Bottom of the lowest band, from local energies, in a simple cubic lattice with space group P2₁3

A particle in the infinite continuum has H = −∇² + V, where

V = −0.8 C₁ − 3 C₂
C₁ = sin(x + y) + sin(x − y) + cyclic
C₂ = sin x sin y sin z

Lengths are in units of a/2π and energies of (2πħ/a)²/2m, for a cube of side a. Reciprocal vectors G = (h, j, l) have integer entries, and |G|² = h² + j² + l². Bound the least energy E₀, which is measured from V's mean. “+ cyclic” adds the two images, under x → y → z → x, of all the terms before it in its sum.

Bounds are rounded outwards (lower ones down, upper ones up). Percentages come from the printed numbers.

Term by term V ≥ −(0.8×6 + 3×1) = −7.8, and subdividing the cell proves V ≥ v = −4.08. To improve on E₀ ≥ −4.08, write H = (∇ + ∇S)†·(∇ + ∇S) + ε, with S real and periodic. Here ε = V + ∇²S − |∇S|² is the local energy of exp(−S). The first term is nonnegative and annihilates exp(−S), so min ε ≤ E₀ ≤ max ε (Barta).

Build S from C₁ and C₂. Each symmetrized wave C below has −∇²C = tC, so its coefficient in ∇Cᵢ·∇Cⱼ is that in CᵢCⱼ times (tᵢ + tⱼ − t)/2.

wave | t | size at most
C₁ | 2 | 6
C₂ | 3 | 1
C₃ = cos 2x + cos 2y + cos 2z | 4 | 3
C₄ = cos(2x + y) − cos(2x − y) + cyclic | 5 | 6
C₅ = sin 2x cos y sin z + cyclic | 6 | 3
C₆ = cos(2x + 2y) + cos(2x − 2y) + cyclic | 8 | 6
C₇ = cos 2x sin 2y sin z + cyclic | 9 | 3
C₈ = cos 2x cos 2y cos 2z | 12 | 1

C₁² = 3 + 4 C₅ − (1/2) C₆, so |∇C₁|² = 6 − 4 C₅ + C₆
C₁C₂ = −(1/4) C₄ − (1/2) C₇, so ∇C₁·∇C₂ = C₇
C₂² = 1/8 − (1/8) C₃ + (1/16) C₆ − (1/8) C₈, so |∇C₂|² = 3/8 − (1/8) C₃ − (1/16) C₆ + (3/8) C₈

For S = s₁C₁ + s₂C₂, ε has mean −6 s₁² − 0.375 s₂², and its terms include C₁ times −0.8 − 2 s₁ and C₂ times −3 − 3 s₂.

The coefficients −0.4 and −1 would make ∇²S cancel V. Tuned for a term-by-term estimate, S = −0.2 C₁ − 0.8 C₂ gives
ε = −0.48 − 0.4 C₁ − 0.6 C₂ + 0.08 C₃ + 0.16 C₅ − 0.32 C₇ − 0.24 C₈.
The waves add up to at most 4.920 in size, so E₀ ≥ −5.40, which is no better than v.

Tuned for the true minimum, S = −0.24 C₁ − 0.71 C₂ gives
ε = −0.5346375 − 0.32 C₁ − 0.87 C₂ + 0.0630125 C₃ + 0.2304 C₅ − 0.02609375 C₆ − 0.3408 C₇ − 0.1890375 C₈.
At (π/2, π/2, π/2), ε ≈ −1.56, and subdivision proves −1.57 ≤ ε ≤ 1.4 everywhere.

Since min ε is concave in S, it can be maximized numerically, and then proved by subdivision. The listed waves join S in order of their terms' sizes in the last ε above. The shortfall is measured from the upper end of −1.0770 ≤ E₀ ≤ −1.0769, which Ritz's method and a Schur complement give in 605 fully symmetric functions (the ground state is positive, so it has that symmetry).

waves in S | rounded coefficients of C₁, C₂ | E₀ ≥ | relative shortfall | time
C₁ and C₂ | −0.24, −0.71 | −1.570 | 46% | 0.2 s
+ C₅, C₇ | −0.30, −0.85 | −1.361 | 26% | 7.1 s
+ C₃, C₄, C₆, C₈ | −0.29, −0.88 | −1.227 | 14% | 0.6 s
+ 8 more from the previous row's ε | −0.31, −0.91 | −1.165 | 8.2% | 0.9 s

Add one wave to C₁ and C₂ and optimize again. C₃ with a rounded coefficient of 0.014 gives E₀ ≥ −1.523 (removing 9.5% of the shortfall) and C₇ with −0.028 gives −1.464 (21%). C₄, C₅, C₆ and C₈ each remove little or nothing.

Second-order perturbation theory gives −0.8²×3/2 − 3²×(1/8)/3 ≈ −1.335, which is provably too low, by about 24% of |E₀|.